Does a stack of six dielectric layers reflect at every angle up to 60°?

An infinite stack of period 1 has thicknesses d = 0.25, 0.1, 0.15, 0.15, 0.25 and 0.1 and permittivities ε = 2, 10, 20, 10, 4 and 2.5. Let ν be the period over the vacuum wavelength, and λ = (2πν)². Light that has angle θ in vacuum obeys −(p u′)′ = λ w u, with p = 1 and w = ε − sin²θ for TE waves, or p = 1/ε and w = 1 − sin²θ/ε for TM waves. The first gap runs from ν₁ to ν₂. Is any frequency in it for both polarizations and all θ ≤ 60°?

Bounds are rounded outwards (lower ones down, upper ones up). Percentages come from the printed numbers.

As θ grows w falls, so by min–max every edge rises, and only ν₂ at 0° and ν₁ at 60° matter. At 0° the two polarizations have the same bands, so start there with TE. The edges are the two lowest antiperiodic eigenvalues λⱼ = 1/xⱼ, and by Hadamard's theorem the period's transfer matrix has (2 + tr T)/4 = Π(1 − λxⱼ). A layer with r = d/p, m = wd and φ² = λrm multiplies (u, pu′) by [[cos φ, r sin φ/φ], [−λm sin φ/φ, cos φ]]. The running product T is a power series with exact rational coefficients, shown here cut short and rounded:

through layer | r | m | T₁₁ | T₁₂ | T₂₁ | T₂₂
1 | 0.25 | 0.5 | 1 − 0.0625λ + 0.00065104λ² | 0.25 − 0.0052083λ | −0.5λ + 0.010417λ² | 1 − 0.0625λ + 0.00065104λ²
2 | 0.1 | 1 | 1 − 0.1625λ + 0.0060677λ² | 0.35 − 0.025625λ | −1.5λ + 0.11458λ² | 1 − 0.3625λ + 0.013568λ²
3 | 0.15 | 3 | 1 − 0.6125λ + 0.085130λ² | 0.5 − 0.17λ | −4.5λ + 1.1646λ² | 1 − 1.6375λ + 0.25919λ²
4 | 0.15 | 1.5 | 1 − 1.4λ + 0.35615λ² | 0.65 − 0.4775λ | −6λ + 2.6458λ² | 1 − 2.5λ + 0.72865λ²
5 | 0.25 | 1 | 1 − 3.025λ + 1.2577λ² | 0.9 − 1.1942λ | −7λ + 4.8375λ² | 1 − 3.275λ + 1.5483λ²
6 | 0.1 | 0.25 | 1 − 3.7375λ + 1.7822λ² | 1 − 1.5333λ | −7.25λ + 5.6823λ² | 1 − 3.5125λ + 1.8888λ²

The full, unrounded product has
(2 + tr T)/4 ≈ 1 − 1.8125 λ + 0.9177474 λ² − 0.1856079 λ³ + 0.02017161 λ⁴ − 0.001366835 λ⁵ + …

The xⱼ are the Green's operator's eigenvalues, all positive, and Newton's identities give its traces sₙ = Σ xⱼⁿ:
s₁ = Σr Σm/4 = 1×7.25/4 = 1.8125
s₂ ≈ 1.8125 s₁ − 0.9177474 × 2 ≈ 1.449661
s₃ ≈ 1.8125 s₂ − 0.9177474 s₁ + 0.1856079 × 3 ≈ 1.520917
s₄ ≈ 1.8125 s₃ − 0.9177474 s₂ + 0.1856079 s₁ − 0.02017161 × 4 ≈ 1.681967
s₅ ≈ 1.8125 s₄ − 0.9177474 s₃ + 0.1856079 s₂ − 0.02017161 s₁ + 0.001366835 × 5 ≈ 1.892089

Since x₁ ≤ s₁, ν₁ ≥ 0.118 (Lyapunov, Krein). The ratio sₙ/sₙ₋₁ bounds x₁ from below, being a weighted mean of the xⱼ. Likewise the roots of (s₃ − xs₂)(s₅ − xs₄) = (s₄ − xs₃)² are Ritz values, and bound x₁ and x₂ from below. From these s₂ to s₅, x² − 1.47694x + 0.389288 ≈ 0, so x₁ ≥ 1.1335 and x₂ ≥ 0.343. Each leaves less of s₅ for the other: x₁⁵ + x₂⁵ ≤ s₅, with x₂ ≤ x₁, gives x₁ ≤ 1.1355 and x₂ ≤ 0.462. The exact traces confirm all four. Without rounding, in terms of ν = 1/(2π√x), and ending at other traces, against a true gap of about 0.106286 (uncertified, from the roots of 2 + tr T):

last trace | ν₁ | ν₂ | share of the gap proved
1 | ≥ 0.118 | ≥ 0.167 | none
2 | [0.145, 0.178] | ≥ 0.172 | none
3 | [0.1484, 0.1554] | ≥ 0.188 | 30.7%
4 | [0.1491, 0.1506] | [0.206, 0.385] | 52.1%
5 | [0.14936, 0.14949] | [0.234, 0.272] | 79.5%
6 | [0.1493896, 0.1493979] | [0.2501, 0.2583] | 94.7%
7 | [0.1493917, 0.1493923] | [0.2545, 0.2562] | 98.9%
8 | [0.1493918, 0.1493919] | [0.25547, 0.25576] | 99.8%
9 | [0.1493918, 0.1493919] | [0.255641, 0.255693] | 99.97%

For TM at 60°:

through layer | r | m | T₁₁ | T₁₂ | T₂₁ | T₂₂
1 | 0.5 | 0.15625 | 1 − 0.0390625λ + 0.00025431λ² | 0.5 − 0.0065104λ | −0.15625λ + 0.0020345λ² | 1 − 0.0390625λ + 0.00025431λ²
2 | 1 | 0.0925 | 1 − 0.24156λ + 0.0068608λ² | 1.5 − 0.084115λ | −0.24875λ + 0.014300λ² | 1 − 0.13156λ + 0.0037327λ²
3 | 3 | 0.144375 | 1 − 1.2044λ + 0.16376λ² | 4.5 − 1.0202λ | −0.393125λ + 0.11347λ² | 1 − 0.56469λ + 0.067818λ²
4 | 1.5 | 0.13875 | 1 − 1.8981λ + 0.48155λ² | 6 − 2.3876λ | −0.531875λ + 0.32630λ² | 1 − 1.2931λ + 0.29160λ²
5 | 1 | 0.203125 | 1 − 2.5316λ + 1.0204λ² | 7 − 4.3239λ | −0.735λ + 0.77275λ² | 1 − 2.6134λ + 0.95088λ²
6 | 0.25 | 0.07 | 1 − 2.7241λ + 1.2362λ² | 7.25 − 5.0392λ | −0.805λ + 0.95659λ² | 1 − 3.1122λ + 1.2779λ²

The full, unrounded product has
(2 + tr T)/4 ≈ 1 − 1.4590625 λ + 0.62852646 λ² − 0.10834469 λ³ + 0.010032541 λ⁴ − 0.00057894826 λ⁵ + …

s₁ = Σr Σm/4 = 7.25×0.805/4 = 1.4590625
s₂ ≈ 1.4590625 s₁ − 0.62852646 × 2 ≈ 0.87181046
s₃ ≈ 1.4590625 s₂ − 0.62852646 s₁ + 0.10834469 × 3 ≈ 0.68000063
s₄ ≈ 1.4590625 s₃ − 0.62852646 s₂ + 0.10834469 s₁ − 0.010032541 × 4 ≈ 0.56215899
s₅ ≈ 1.4590625 s₄ − 0.62852646 s₃ + 0.10834469 s₂ − 0.010032541 s₁ + 0.00057894826 × 5 ≈ 0.47553938

From these s₂ to s₅, x² − 1.166690x + 0.2651846 ≈ 0, so x₁ ≥ 0.85740 and x₂ ≥ 0.309. Then x₁ ≤ 0.86084 and x₂ ≤ 0.415. The exact traces confirm all four. Without rounding, in terms of ν = 1/(2π√x), and ending at other traces, against a true gap of about 0.09645:

last trace | ν₁ | ν₂ | share of the gap proved
1 | ≥ 0.131 | ≥ 0.186 | none
2 | [0.164, 0.206] | ≥ 0.195 | none
3 | [0.169, 0.181] | ≥ 0.207 | 27.0%
4 | [0.1710, 0.1740] | [0.221, 0.422] | 48.7%
5 | [0.17153, 0.17189] | [0.247, 0.287] | 77.9%
6 | [0.171625, 0.171651] | [0.2629, 0.2709] | 94.6%
7 | [0.1716326, 0.1716344] | [0.2671, 0.2686] | 99.0%
8 | [0.1716331, 0.1716333] | [0.26792, 0.26816] | 99.8%
9 | [0.1716331, 0.1716332] | [0.268056, 0.268095] | 99.97%

So ν₁ at 60° lies in [0.1716331, 0.1716332] for TM, and nine traces likewise put it in [0.1544, 0.1545] for TE, against [0.255641, 0.255693] for ν₂ at 0°. Hence 0.1716332 < ν < 0.255641 is in the gap throughout, which is 79% of the gap proved at 0°.